Order of two Bloch levels at X in a tetragonal lattice with space group P4̄2m

A particle in the infinite continuum has H = −∇² + V, with

V = −0.3 C₁ − 0.2 C₂ − 0.3 C₃ − 0.5 C₄
C₁ = cos z
C₂ = cos x + cos y
C₃ = cos x cos z + cos y cos z
C₄ = sin x sin y sin z

The coordinates are the phases bᵢ·r of the cell's reciprocal basis, so ∇² = ∂x² + ∂y² + 0.75∂z², with energies in units of ħ²b₁²/2m. Reciprocal vectors G = (h, j, l) have integer entries, and |G|² = h² + j² + 0.75l².

At Bloch vector k = (1/2, 0, 0), sector A is odd under (x, y, z) → (−x, −y, z) and (−x, y, −z). Sector B is even under (−x, −y, z) and (−x, y, −z). Bound their lowest levels, E_A and E_B, and Δ = E_B − E_A.

Bounds are rounded outwards (lower ones down, upper ones up). Percentages and bounds on Δ come from the printed numbers.

Term by term V ≥ −(0.3×1 + 0.2×2 + 0.3×2 + 0.5×1) = −1.8, and subdividing the cell proves V ≥ v = −1.31.

Sector A has symmetrized waves of kinetic energy 0.25, 1, 1.25, …, of which 14 are needed.

function | kinetic energy t | mean square
f₁ = sin(x/2) | 0.25 | 1/2
f₂ = sin(x/2) cos z | 1 | 1/4
f₃ = sin(x/2) cos y | 1.25 | 1/4
f₄ = cos(x/2) sin y sin z | 2 | 1/8
f₅ = sin(x/2) cos y cos z | 2 | 1/8
f₆ = sin(3x/2) | 2.25 | 1/2
f₇ = sin(3x/2) cos z | 3 | 1/4
f₈ = sin(3x/2) cos y | 3.25 | 1/4
f₉ = cos(3x/2) sin y sin z | 4 | 1/8
f₁₀ = sin(3x/2) cos y cos z | 4 | 1/8
f₁₁ = sin(x/2) cos 2y | 4.25 | 1/4
f₁₂ = cos(x/2) sin 2y sin z | 5 | 1/8
f₁₃ = sin(x/2) cos 2y cos z | 5 | 1/8
f₁₄ = cos(3x/2) sin 2y sin z | 7 | 1/8

C₁f₁ = f₂
C₂f₁ = −(1/2) f₁ + f₃ + (1/2) f₆
C₃f₁ = −(1/2) f₂ + f₅ + (1/2) f₇
C₄f₁ = (1/2) f₄ − (1/2) f₉
Vf₁ = 0.1 f₁ − 0.15 f₂ − 0.2 f₃ − 0.25 f₄ − 0.3 f₅ − 0.1 f₆ − 0.15 f₇ + 0.25 f₉
C₁f₃ = f₅
C₂f₃ = (1/2) f₁ − (1/2) f₃ + (1/2) f₈ + (1/2) f₁₁
C₃f₃ = (1/2) f₂ − (1/2) f₅ + (1/2) f₁₀ + (1/2) f₁₃
C₄f₃ = (1/4) f₁₂ − (1/4) f₁₄
Vf₃ = −0.1 f₁ − 0.15 f₂ + 0.1 f₃ − 0.15 f₅ − 0.1 f₈ − 0.15 f₁₀ − 0.1 f₁₁ − 0.125 f₁₂ − 0.15 f₁₃ + 0.125 f₁₄

So f₁ has energy θ = 0.25 + 0.1 = 0.35, and squared couplings (after normalization) w₂ = 0.15²/2 = 0.01125, w₃ = 0.2²/2 = 0.02, w₄ = 0.25²/4 = 0.015625, w₅ = 0.3²/4 = 0.0225, w₆ = 0.1² = 0.01, w₇ = 0.15²/2 = 0.01125 and w₉ = 0.25²/4 = 0.015625. Orthogonal to f₁ and f₃, H ≥ t + v ≥ 1 − 1.31 = −0.31. So E = −0.347 is a lower bound if the Schur complement of H − E on f₁ and f₃ is nonnegative. Each other function lowers that by at most the product of its couplings over t + v − E, which leaves 1/2 × [[a, b], [b, c]], with
a = 0.697 − 0.01125/0.037 − 0.038125/1.037 − 0.01/1.287 − 0.01125/2.037 − 0.015625/3.037 ≥ 0.3377
c = 0.8485 − 0.01125/0.037 − 0.005625/1.037 − 0.005/2.287 − 0.005625/3.037 − 0.005/3.287 − (61/6400)/4.037 − (1/256)/6.037 ≥ 0.5304
|b| = |−0.1 − 0.01125/0.037 − 0.01125/1.037| ≤ 0.415
As a > 0 and ac ≥ b², E_A ≥ −0.347. From above, f₁ + u f₃ has energy (0.35 − 0.2 u + 0.675 u²)/(1 + 0.5 u²), and u = 0.2 gives E_A ≤ 0.331.

Sector B starts at t = 0.25, 1, 1.25, …, of which 13 are needed.

function | t | mean square
g₁ = cos(x/2) | 0.25 | 1/2
g₂ = cos(x/2) cos z | 1 | 1/4
g₃ = cos(x/2) cos y | 1.25 | 1/4
g₄ = cos(x/2) cos y cos z | 2 | 1/8
g₅ = sin(x/2) sin y sin z | 2 | 1/8
g₆ = cos(3x/2) | 2.25 | 1/2
g₇ = cos(3x/2) cos z | 3 | 1/4
g₈ = cos(x/2) cos 2z | 3.25 | 1/4
g₉ = sin(3x/2) sin y sin z | 4 | 1/8
g₁₀ = cos(x/2) cos y cos 2z | 4.25 | 1/8
g₁₁ = sin(x/2) sin y sin 2z | 4.25 | 1/8
g₁₂ = cos(3x/2) cos 2z | 5.25 | 1/4
g₁₃ = sin(3x/2) sin y sin 2z | 6.25 | 1/8

C₁g₁ = g₂
C₂g₁ = (1/2) g₁ + g₃ + (1/2) g₆
C₃g₁ = (1/2) g₂ + g₄ + (1/2) g₇
C₄g₁ = (1/2) g₅ + (1/2) g₉
Vg₁ = −0.1 g₁ − 0.45 g₂ − 0.2 g₃ − 0.3 g₄ − 0.25 g₅ − 0.1 g₆ − 0.15 g₇ − 0.25 g₉
C₁g₂ = (1/2) g₁ + (1/2) g₈
C₂g₂ = (1/2) g₂ + g₄ + (1/2) g₇
C₃g₂ = (1/4) g₁ + (1/2) g₃ + (1/4) g₆ + (1/4) g₈ + (1/2) g₁₀ + (1/4) g₁₂
C₄g₂ = (1/4) g₁₁ + (1/4) g₁₃
Vg₂ = −0.225 g₁ − 0.1 g₂ − 0.15 g₃ − 0.2 g₄ − 0.075 g₆ − 0.1 g₇ − 0.225 g₈ − 0.15 g₁₀ − 0.125 g₁₁ − 0.075 g₁₂ − 0.125 g₁₃

Here θ = 0.25 − 0.1 = 0.15, and w₂ = 0.45²/2 = 0.10125, w₃ = 0.2²/2 = 0.02, w₄ = 0.3²/4 = 0.0225, w₅ = 0.25²/4 = 0.015625, w₆ = 0.1² = 0.01, w₇ = 0.15²/2 = 0.01125 and w₉ = 0.25²/4 = 0.015625. Keeping g₁ and g₂, with E = −0.247 below 1.25 − 1.31:
a = 0.397 − 0.02/0.187 − 0.038125/0.937 − 0.01/1.187 − 0.01125/1.937 − 0.015625/2.937 ≥ 0.2298
c = 0.5735 − 0.01125/0.187 − 0.01/0.937 − 0.005625/1.187 − 0.005/1.937 − 0.0253125/2.187 − (61/6400)/3.187 − 0.0028125/4.187 − (1/256)/5.187 ≥ 0.4793
|b| = |−0.225 − 0.015/0.187 − 0.015/0.937 − 0.0075/1.187 − 0.0075/1.937| ≤ 0.3315
As a > 0 and ac ≥ b², E_B ≥ −0.247. From above, g₁ + u g₂ has energy (0.15 − 0.45 u + 0.45 u²)/(1 + 0.5 u²), and u = 0.52 gives E_B ≤ 0.034.

So far −0.578 ≤ Δ ≤ 0.381, which leaves the order open. Now let P project on a sector's n functions of least kinetic energy, listed above or not. Ritz's upper bound ignores the rest. Schur's lower bound keeps the couplings to them, but lowers V to −1.31 among them. Aronszajn's lowers W = V + 1.31 ≥ 0 to WP(PWP)⁻¹PW, and also bounds the second level, which Temple's inequality needs.

sector | n | Ritz (upper) | Schur | Aronszajn | Temple | (upper − best lower)/splitting | time
A | 1 | 0.35 | −0.34 | −0.32 | no bound | 210% | 5 ms
A | 3 | 0.31 | 0.17 | 0.18 | 0.05 | 41% | 4 ms
A | 7 | 0.2674 | 0.2581 | 0.2585 | 0.2374 | 2.8% | 5 ms
A | 16 | 0.26166 | 0.26124 | 0.26125 | 0.25887 | 0.13% | 6 ms
A | 37 | 0.2613304 | 0.2613207 | 0.2613208 | 0.2612165 | 0.0030% | 8 ms
A | 85 | 0.26132193 | 0.26132190 | 0.26132190 | 0.26132150 | 9.4×10⁻⁶% | 18 ms
B | 1 | 0.15 | −0.50 | −0.42 | no bound | 179% | 4 ms
B | 3 | 0.01 | −0.13 | −0.11 | −0.21 | 38% | 4 ms
B | 7 | −0.046 | −0.062 | −0.061 | −0.089 | 4.7% | 4 ms
B | 16 | −0.0562 | −0.0575 | −0.0574 | −0.0622 | 0.38% | 5 ms
B | 37 | −0.057196 | −0.057210 | −0.057210 | −0.057329 | 0.0044% | 8 ms
B | 85 | −0.05720821 | −0.05720825 | −0.05720825 | −0.05720883 | 1.3×10⁻⁵% | 21 ms

Hence −0.31853018 ≤ Δ ≤ −0.31853011, and B is lower. Among all the levels at this k (uncertified), E_A is band 2 and E_B is band 1.

First-order perturbation theory gives Δ = −0.2. Second order gives 0.35 − 0.01125/0.75 − 0.02/1 − 0.038125/1.75 − 0.01/2 − 0.01125/2.75 − 0.015625/3.75 ≈ 0.280 for A, which is provably too high, by about 5.9% of |Δ|. For B it gives 0.15 − 0.10125/0.75 − 0.02/1 − 0.038125/1.75 − 0.01/2 − 0.01125/2.75 − 0.015625/3.75 ≈ −0.040, which is provably too high, by about 5.4% of |Δ|.

Against E_B ≈ −0.05721, at n = 7 the Ritz value, −0.04685, is 0.01036 too high and the Schur bound, −0.06192, is 0.00471 too low. The omitted part of the state has mean kinetic energy 3.9 and mean potential −0.2 (uncertified), where the bound assumes −1.31. Giving every omitted function the least of their kinetic energies, 3.25, makes the Schur bound −0.06684, which multiplies its error by 2.0. Using the floor −1.8 instead makes the Schur bound −0.06574, which multiplies its error by 1.8.